Free energy of the Ising antiferromagnet on the body-centred cubic lattice with second neighbours

The infinite body-centred cubic lattice with second neighbours has a site at each integer (x,y,z). Bonds join sites that differ by (1,0,0), (0,1,0), (0,0,1), (1,1,0), (1,0,1), (0,1,1) or (1,1,1). Each site has a spin + or −, and δᵢⱼ is 1 for equal spins and 0 otherwise. The Boltzmann weight has a factor (7/8)^δᵢⱼ for each bond. Up to a shift of the energy's zero, that is H = −ΣJσᵢσⱼ with βJ = −0.067. Z sums these weights on a box of N sites with free boundaries. Bound p = lim (ln Z)/N, which is −βf per site.

Bounds are rounded outwards (lower ones down, upper ones up). Gaps and percentages come from the printed numbers, unless stated otherwise.

The best product state found is uniform. By Gibbs–Bogoliubov, p is at least any state's entropy plus its mean log weight, here ln 2 + (7/2) ln(7/8), so p ≥ 0.2257.

Order the sites by z, then y, then x, and write the weight as a product of one factor W per site, which depends on that site and on a few earlier ones, its shield. Summing over the last site turns its W into a number R(shield), and so on backwards, so each site multiplies Z by between min R and max R. Moving a positive factor from some sites in one W to their translates in another leaves p unchanged, and can make R more even. Site 0 is the origin, and its shield is the first k of 1, 2, … = (−1,0,0), (0,−1,0), (−1,−1,0), (0,0,−1), (−1,0,−1), (0,−1,−1), (−1,−1,−1), (1,−1,0), (0,1,−1), (1,0,−1), (1,1,−1), (−1,1,−1), (1,−1,−1), (−2,0,0). Shield states are listed up to reversing all spins.

With nothing moved, only the sites that interact with site 0 matter.
W = (7/8)^(δ₀₁ + δ₀₂ + δ₀₃ + δ₀₄ + δ₀₅ + δ₀₆ + δ₀₇). The 64 sums run from R(++++−−−) = 0.586 + 0.670 = 1.256 to R(+++++++) = 0.393 + 1 = 1.393.
Hence, rounding outwards, 1.256 ≤ e^p ≤ 1.393, and 0.227 ≤ p ≤ 0.332.

At k = 7, move factors from 1,3 to 0,2; 1,5 to 0,4; 2,7 to 0,5 and 3,7 to 0,4.
W = (7/8)^(δ₀₁ + δ₀₂ + δ₀₃ + δ₀₄ + δ₀₅ + δ₀₆ + δ₀₇) · (50/49)^(δ₀₂ − δ₁₃) · (52/51)^(δ₀₄ − δ₁₅) · (59/58)^(δ₀₅ − δ₂₇) · (45/44)^(δ₀₄ − δ₃₇). The 64 sums run from R(+++−+−+) = 0.49187 + 0.73760 ≈ 1.229 to R(+−−−−−+) = 0.766 + 0.555 = 1.321.
Hence, rounding outwards, 1.229 ≤ e^p ≤ 1.321, and 0.206 ≤ p ≤ 0.279.

Next, arbitrary moved factors are optimized for each side separately, the lower one by a local search. The upper bound is then the Markov entropy decomposition, which replaces the entropy per site by that of a site given its shield. Gaps are relative to Δ = p − 0.2258, the gain over uniformly random states, which is 0.0129 at the midpoint of the best bounds.
k | shield states | p ≥ | p ≤ | gap/Δ | time
7 | 64 | 0.228 | 0.258 | 233% | 0.07 s
8 | 128 | 0.228 | 0.250 | 171% | 0.1 s
9 | 256 | 0.228 | 0.248 | 155% | 0.1 s
10 | 512 | 0.228 | 0.248 | 155% | 0.2 s
11 | 1,024 | 0.231 | 0.246 | 116% | 0.5 s
12 | 2,048 | 0.2341 | 0.2432 | 71% | 0.6 s
13 | 4,096 | 0.2368 | 0.2406 | 29% | 1 s
14 | 8,192 | 0.2368 | 0.2405 | 29% | 6 s

Adding (1,−1,−1) at k = 13 divides the gap by 2.4, while adding (1,0,−1) at k = 10 doesn't change it to the digits shown. The Bethe approximation, 0.2414, lies 7.0% of Δ above the best upper bound. At k = 10, the upper bound is 0.332 with nothing moved, no better with one-site factors and 0.248 with pairs, as with all factors. Leaving one site that doesn't interact with site 0 out of the k = 10 shield raises the unrounded upper bound by these shares of Δ: (1,−1,0) 1.5%, (0,1,−1) 18%, (1,0,−1) 4.4%.

The local distribution that attains the k = 14 upper bound has, uncertified, ⟨δᵢⱼ⟩ = 0.470, against 0.500 in the product state. With the weight (7/8)^(δᵢⱼ) changed to w^(δᵢⱼ), w = 5/6 gives p ≤ 0.0817 and w = 147/160 gives p ≤ 0.4026. As p is convex in ln w, with slope 7⟨δᵢⱼ⟩, chords to p ≥ 0.2368 prove 0.454 ≤ ⟨δᵢⱼ⟩ ≤ 0.486, averaged over bonds.